Temple and Lehmann bounds for a double Gaussian well in two dimensions, |m| = 1

In the continuum in two dimensions, H = −∇² + V(r) (ħ = 1, mass ½), with V(r) = −50e^(−r²) + 100e^(−4r²). Bound the lowest level E with |m| = 1, using N-term polynomials in r times r^(3/2) e^(−1.5r) or in r² times r^(3/2) e^(−0.8r²) as reduced radial functions. Errors are relative to the binding energy.

Bounds are rounded outwards (lower ones down, upper ones up). Errors and the gap come from the printed numbers.

Temple's bound, E ≥ ⟨H⟩ − σ²/(ρ − ⟨H⟩) with σ² = ⟨H²⟩ − ⟨H⟩², follows from (H − E)(H − ρ) ≥ 0. It needs a ρ above ⟨H⟩ and no higher than the rest of this sector's spectrum. Bargmann's limit on the number of levels, ∫ r max(−V, 0) dr/2 ≈ 7.441, doesn't exclude a second one, but a validated node count does, so ρ = 0. For reference, node counting gives −9.0563 < E < −9.0562. The tables give the N-term Ritz upper bound, that state's variance and Temple bound, and Lehmann's lower bound. Brackets give errors from the middle of the node count's interval.

For u = r^(3/2) e^(−1.5r), Hu/u = 4.5/r − 2.25 − 50e^(−r²) + 100e^(−4r²). ⟨1/r⟩ = 1, ⟨e^(−r²)⟩ ≈ 0.2954906 and ⟨e^(−4r²)⟩ ≈ 0.07281407, so ⟨H⟩ ≈ −5.24312. The square is 20.25/r² − 20.25/r + 5.0625 − 450e^(−r²)/r + 225e^(−r²) + 2500e^(−2r²) + 900e^(−4r²)/r − 450e^(−4r²) − 10000e^(−5r²) + 10000e^(−8r²), so ⟨H²⟩ ≈ 30.375 − 20.250 + 5.063 − 204.992 + 66.485 + 396.461 + 155.430 − 32.766 − 549.654 + 290.948 ≈ 137.10 and σ² ≈ 109.61. Temple subtracts 109.61/5.2431 ≈ 20.91.
With u normalized and ru added, the matrices of 1, H and H² are S ≈ [[1, 1.33333], [1.33333, 2.22222]], H ≈ [[−5.24312, −6.75783], [−6.75783, −7.30767]] and G ≈ [[137.099, 78.8207], [78.8207, 77.7488]]. From the unrounded entries, Ritz's equation is λ² + 2.11086λ − 16.5450 ≈ 0. Lehmann's bound, the best Temple bound in the span, is the root below ρ of det(G − ρH − λ(H − ρS)), here λ² − 46.8101λ − 604.708 ≈ 0.
N | Ritz | its σ² | its Temple bound | Lehmann
1 | −5.24 (42%) | 109.6 | −26.2 (189%) | −26.2 (189%)
2 | −5.257 (42%) | 122.6 | −28.6 (216%) | −10.55 (16%)
3 | −6.54 (28%) | 48.36 | −13.94 (54%) | −10.53 (16%)
4 | −7.82 (14%) | 34.5 | −12.24 (35%) | −10.53 (16%)
6 | −8.34 (7.9%) | 68.5 | −16.56 (83%) | −9.76 (7.8%)
8 | −8.60 (5.0%) | 22.2 | −11.19 (24%) | −9.54 (5.3%)
At N = 8 (1.1 s), the Ritz state's innermost 1% of probability carries 46% of σ², and its outermost 1% carries 8%.

For u = r^(3/2) e^(−0.8r²), Hu/u = 6.4 − 2.56r² − 50e^(−r²) + 100e^(−4r²). ⟨r²⟩ = 5/4 = 1.25, ⟨e^(−r²)⟩ = 64/169 ≈ 0.3786982 and ⟨e^(−4r²)⟩ = 4/49 ≈ 0.08163265, so ⟨H⟩ ≈ −7.57165. The square is 40.96 − 32.768r² + 6.5536r⁴ − 640e^(−r²) + 256r²e^(−r²) + 2500e^(−2r²) + 1280e^(−4r²) − 512r²e^(−4r²) − 10000e^(−5r²) + 10000e^(−8r²), so ⟨H²⟩ ≈ 40.960 − 40.960 + 15.360 − 242.367 + 74.574 + 493.827 + 104.490 − 14.927 − 587.695 + 277.778 ≈ 121.04 and σ² ≈ 63.71. Temple subtracts 63.71/7.572 ≈ 8.414.
Adding r²u gives S ≈ [[1, 1.25], [1.25, 2.34375]], H ≈ [[−7.57165, −9.64986], [−9.64986, −10.2443]] and G ≈ [[121.04, 94.6759], [94.6759, 112.571]]. From the unrounded entries, Ritz's equation is λ² + 4.94806λ − 19.9088 ≈ 0. Lehmann's is λ² − 17.0441λ − 299.741 ≈ 0.
N | Ritz | its σ² | its Temple bound | Lehmann
1 | −7.57 (16%) | 63.7 | −15.99 (77%) | −15.99 (77%)
2 | −7.57 (16%) | 61.0 | −15.63 (73%) | −10.78 (19%)
3 | −7.93 (12%) | 42.0 | −13.23 (46%) | −10.61 (17%)
4 | −8.43 (6.9%) | 23.2 | −11.19 (24%) | −9.61 (6.1%)
6 | −8.93 (1.4%) | 5.28 | −9.53 (5.2%) | −9.29 (2.6%)
8 | −9.037 (0.21%) | 1.58 | −9.22 (1.8%) | −9.19 (1.5%)
At N = 8 (50 ms), the Ritz state's innermost 1% of probability carries 30% of σ², and its outermost 1% carries 14%.

With ρ = 0, the tables give at best −9.19 ≤ E ≤ −9.037, a gap of 1.7%.